⁴⁷Ca in the f7/2–p3/2–p1/2–f5/2 shell model with a surface delta force

⁴⁷Ca is modelled as seven neutrons outside an inert ⁴⁰Ca core, in the finite basis of the orbits 0f7/2, 1p3/2, 1p1/2 and 0f5/2 at ε = 0, 2.1, 4 and 6.5 MeV. They interact only through the surface delta force −4πA δ(Ω₁₂), with all radial integrals set to 1 and A = 0.5 MeV. Bound the ground-state energy E, the lowest of 7,531 levels.

After allowing for any numerical error, bounds are rounded outwards (lower ones down, upper ones up). Gaps come from the printed numbers.

Some diagonal elements of the interaction V, in MeV:
f7/2–f7/2, J = 0, 2, 4, 6: −2.00, −0.48, −0.23, −0.12
f7/2–p3/2, J = 2…5: −1.03, 0, −0.32, 0
f7/2–p1/2, J = 3, 4: 0, −0.44
p3/2–p3/2, J = 0, 2: −1.00, −0.20
p3/2–p1/2, J = 1, 2: 0, −0.40
p1/2–p1/2, J = 0: −0.50
Between J = 0 pairs in f7/2, p3/2, p1/2, f5/2, V ≈ [−2.00, −1.41, −1.00, −1.73; −1.41, −1.00, −0.71, −1.22; −1.00, −0.71, −0.50, −0.87; −1.73, −1.22, −0.87, −1.50].

Average over all determinants of (f7/2)⁷. Pair counts times means of the unrounded V are 21·(−0.2857) for f7/2–f7/2. With Σε = 0, this centroid gives E ≤ −5.99.

H is the sum over 21 pairs of V + (ε₁ + ε₂)/6, whose lowest eigenvalues are at least −4.231 (J = 0), −2.556 (J = 2), −1.220 (J = 4) and −0.246 (J = 6). So E ≥ 21·(−4.231) ≥ −88.86. By Sasaki's bound one pair state holds at most (7 − 1)/2 = 3 pairs, so filling the multiplets gives E ≥ 3·(−4.231) + 15·(−2.556) + 3·(−1.220) ≥ −54.70.

Minimizing ⟨H⟩ over two-body density matrices that obey necessary conditions gives a lower bound. Coupled to good angular momentum, the matrix has 94 entries. D, Q and G require ⟨O†O⟩ ≥ 0 for O = aa, a†a† and a†a, and T1 and T2 require ⟨O†O + OO†⟩ ≥ 0 for a†a†a† and a†a†a, in blocks labelled by the rank of O. Where a row's optimum clearly violates a block not yet imposed, one is named.
conditions | blocks, largest size | E ≥ | gap | violated eigenvalue | time
D | 7, 8 | −88.84 | 1626% | G(1): −2.4 | 30 ms
DQ | 14, 8 | −88.84 | 1626% | G(1): −2.4 | 50 ms
DG | 15, 13 | −9.34 | 36% | T1(5/2): −0.038 | 80 ms
DQG | 22, 13 | −9.34 | 36% | T1(5/2): −0.038 | 0.1 s
+T1 | 31, 28 | −9.32 | 35% | T2(3/2): −0.020 | 0.2 s
+T2 | 41, 89 | −9.09 | 31% | – | 3 s
From above, Hartree–Fock (0.1 s) gives −6.09 and diagonalization (7,531 states, 0.4 s) gives −7.56. So −9.09 ≤ E ≤ −7.56 MeV, with the lower bound from the +T2 row, whose own certificate isn't printed. Gaps to that upper bound are shares of 5.00 MeV, the depth of V's lowest eigenvalue.

In the trial state, the DQG certificate's squares make up its gap of 1.78 MeV (G 93%, D 7%). Of its 8 G blocks, these matter most. Listed, from unrounded values, are the lowest eigenvalue at the DQ optimum, the MeV lost if the block is dropped, its squares' value in the trial state, and the main transitions in its leading square.
block | eigenvalue | loss | value | transitions
(1) | −2.38 | 3.0 | 0.58 | 38% f5/2→p3/2, 37% f5/2→f5/2, 12% p1/2→p1/2
(3) | −2.38 | 2.8 | 0.54 | 34% f5/2→p1/2, 23% f5/2→f5/2, 15% f5/2→p3/2
(5) | −2.38 | 0.23 | 0.31 | 57% f7/2→f7/2, 37% p3/2→f7/2
(2) | −2.04 | 0.16 | 0.15 | 28% f5/2→f7/2, 25% f5/2→p3/2, 16% p3/2→f7/2
(4) | −2.04 | 0.097 | 0.07 | 46% f5/2→f7/2, 22% f5/2→p3/2, 21% p1/2→f7/2

The orbits' occupations (uncertified), and the number of pairs in the fullest J = 0 state, with I the total spin:
optimum | f7/2 | p3/2 | p1/2 | f5/2 | pairs | ⟨I²⟩
DQ | 3.80 | 1.40 | 0.55 | 1.25 | 21.00 | −382.4
DQG | 6.20 | 0.55 | 0.10 | 0.14 | 1.66 | 0.0
+T1 | 6.17 | 0.58 | 0.10 | 0.14 | 1.66 | 0.008
+T2 | 6.22 | 0.56 | 0.10 | 0.13 | 1.67 | 0.2
Hartree–Fock | 6.95 | 0.05 | <0.001 | 0.003 | 0.74 | 16.0
diagonalization | 6.43 | 0.40 | 0.07 | 0.09 | 0.97 | 15.8
The +T2 optimum is still no state, as an odd number of nucleons has ⟨I²⟩ ≥ 3/4.

Neighbouring nuclei, with the same H, have these two lower bounds and upper bound:
nucleus | DQG | +T2 | E ≤
⁴⁵Ca | −6.83 | −6.73 | −5.26
⁴⁶Ca | −8.11 | −7.95 | −7.87
⁴⁷Ca | −9.34 | −9.09 | −7.56
⁴⁸Ca | −10.50 | −10.14 | −10.01
⁴⁹Ca | −11.07 | −10.64 | −9.61
Removing a neutron from ⁴⁷Ca changes E by −0.39 to 1.22 MeV. E(⁴⁶Ca) + E(⁴⁸Ca) − 2E(⁴⁷Ca) is between −2.97 and 0.30, which leaves its sign open.